Quantum free energy of a sextic double well at T = 2

With ħ and Boltzmann's constant 1, H = p²/2 + V on the whole line, and V = 2x⁶ − (1/2)x². Bound F = −T ln Z, where Z = tr e^(−H/T).

Bounds are rounded outwards (lower ones down, upper ones up), and the gaps between them come from the printed numbers, unless stated otherwise.

Take a Gaussian state centred at 0 with variances 1/4 in x and 5/2 in p. By Wick, ⟨x⁶⟩ = 15/64 and ⟨x²⟩ = 1/4, so ⟨H⟩ = 5/4 + 15/32 − 1/8 = 51/32. The variances' product is (n + ½)² = 5/8, and that Bose occupation n gives the entropy S = (n + 1)ln(n + 1) − n ln n ≈ 0.6883. Any state has ⟨H⟩ − TS ≥ F (Gibbs–Bogoliubov), so F ≤ 0.2172.

Oscillator states |n⟩ of frequency 3 have ⟨H⟩ = (5/27)n³ + (5/18)n² + (46/27)n + 29/36, whose lowest values are 0.806, 2.972, 6.806, 13.417, 23.917. By Peierls's inequality their Boltzmann factors sum to at most Z, so all those with n ≤ 39 together give F ≤ 0.1469.

From below, V = (83/50)x² − 108/125 + P with P = (2x² + 12/5)(x² − 3/5)² ≥ 0. Dropping P lowers every level, and leaves a harmonic well with floor −108/125 and ω² = 83/25. The floor plus T ln(2 sinh(ω/2T)), about −0.86400 − 0.11764, gives F ≥ −0.9817.

Golden–Thompson, tr e^(A+B) ≤ tr e^A e^B, puts F above its classical value: Z ≤ √(T/2π) ∫e^(−V/T). The first factor is 0.56419, and interval arithmetic puts the integral at most 2.01576, so F ≥ −0.2573. Keeping ω²x²/2 with the kinetic energy, for ω = 5/2, Mehler's kernel gives Z ≤ √(ω/(2π sinh(ω/T))) ∫exp((κx² − V)/T) with κ = ω²/2 − Tω tanh(ω/2T) ≈ 0.3520. The first factor is 0.49838, and with κ unrounded the integral is at most 2.1457, so F ≥ −0.1342.

Jensen's inequality for paths about their centroid (Feynman–Hibbs) smears V with variance 1/(12T) = 1/24 into 2x⁶ + (5/4)x⁴ − (11/32)x² − 43/2304. The same formula then bounds Z from below, with an integral of at least 1.76279, so F ≤ 0.0110. Binding paths to their centroid with frequency ω = 7/2 (Feynman–Kleinert) cuts the variance to v = (T/ω²)(u coth u − 1) ≈ 0.039684, where u = ω/2T, and adds T ln(sinh u/u) − ω²v/2 ≈ 0.00593. The potential is then about 2x⁶ + 1.191x⁴ − 0.3583x² − 0.01204. Unrounded, it gives an integral of at least 1.76895, so F ≤ 0.0040.

Another split, picked for its gap in a larger basis, is V = 13x² − 27/2 + P with P = (2x² + 6)(x² − 3/2)². Now keep P, and let Π project on the harmonic well's lowest states. The levels of ΠHΠ bound F from above. Replacing P by the smaller PΠ(ΠPΠ)⁻¹ΠP (Bazley–Fox) bounds it from below, and changes only finitely many harmonic levels, so the rest sum exactly. Gaps are relative to the estimated mean energy above V's minimum, Δ ≈ 1.63.
states | F ≥ | F ≤ | gap/Δ | time
2 | −2.190 | 0.777 | 182% | <0.01 s
4 | −0.071 | 0.092 | 10% | <0.01 s
6 | −0.016 | −0.0003 | 0.96% | <0.01 s
8 | −0.0118 | −0.0062 | 0.34% | <0.01 s
12 | −0.01073 | −0.01050 | 0.014% | <0.01 s
16 | −0.0106909 | −0.0106812 | 0.00060% | <0.01 s
24 | −0.0106887 | −0.0106885 | 1.2×10⁻⁵% | <0.01 s
With 8 states the first levels lie in [0.696, 0.699], [2.809, 2.812], [6.08, 6.15], [10.17, 10.25], [14.75, 15.32]. With the first split, 12 states would leave an unrounded gap of 1.5% of Δ. That split's harmonic bound beats the first row's lower bound.

These are the bounds on F over a range of temperatures, with each simple method's parameters chosen anew.
T | harmonic: F ≥ | classical: F ≥ | Mehler: F ≥ | 24 states | Gaussian: F ≤ | Peierls: F ≤ | Hibbs: F ≤ | Kleinert: F ≤
8 | −10.889 | −8.017 | −7.937 | [−7.857, −7.855] | −6.885 | −7.360 | −7.853 | −7.854
4 | −3.675 | −2.238 | −2.139 | [−2.037, −2.036] | −1.553 | −1.764 | −2.029 | −2.031
2 | −0.982 | −0.258 | −0.135 | [−0.011, −0.010] | 0.218 | 0.147 | 0.011 | 0.004
1 | −0.072 | 0.281 | 0.433 | [0.578, 0.579] | 0.690 | 0.678 | 0.636 | 0.612
1/2 | 0.183 | 0.328 | 0.515 | [0.689, 0.690] | 0.762 | 0.762 | 0.855 | 0.745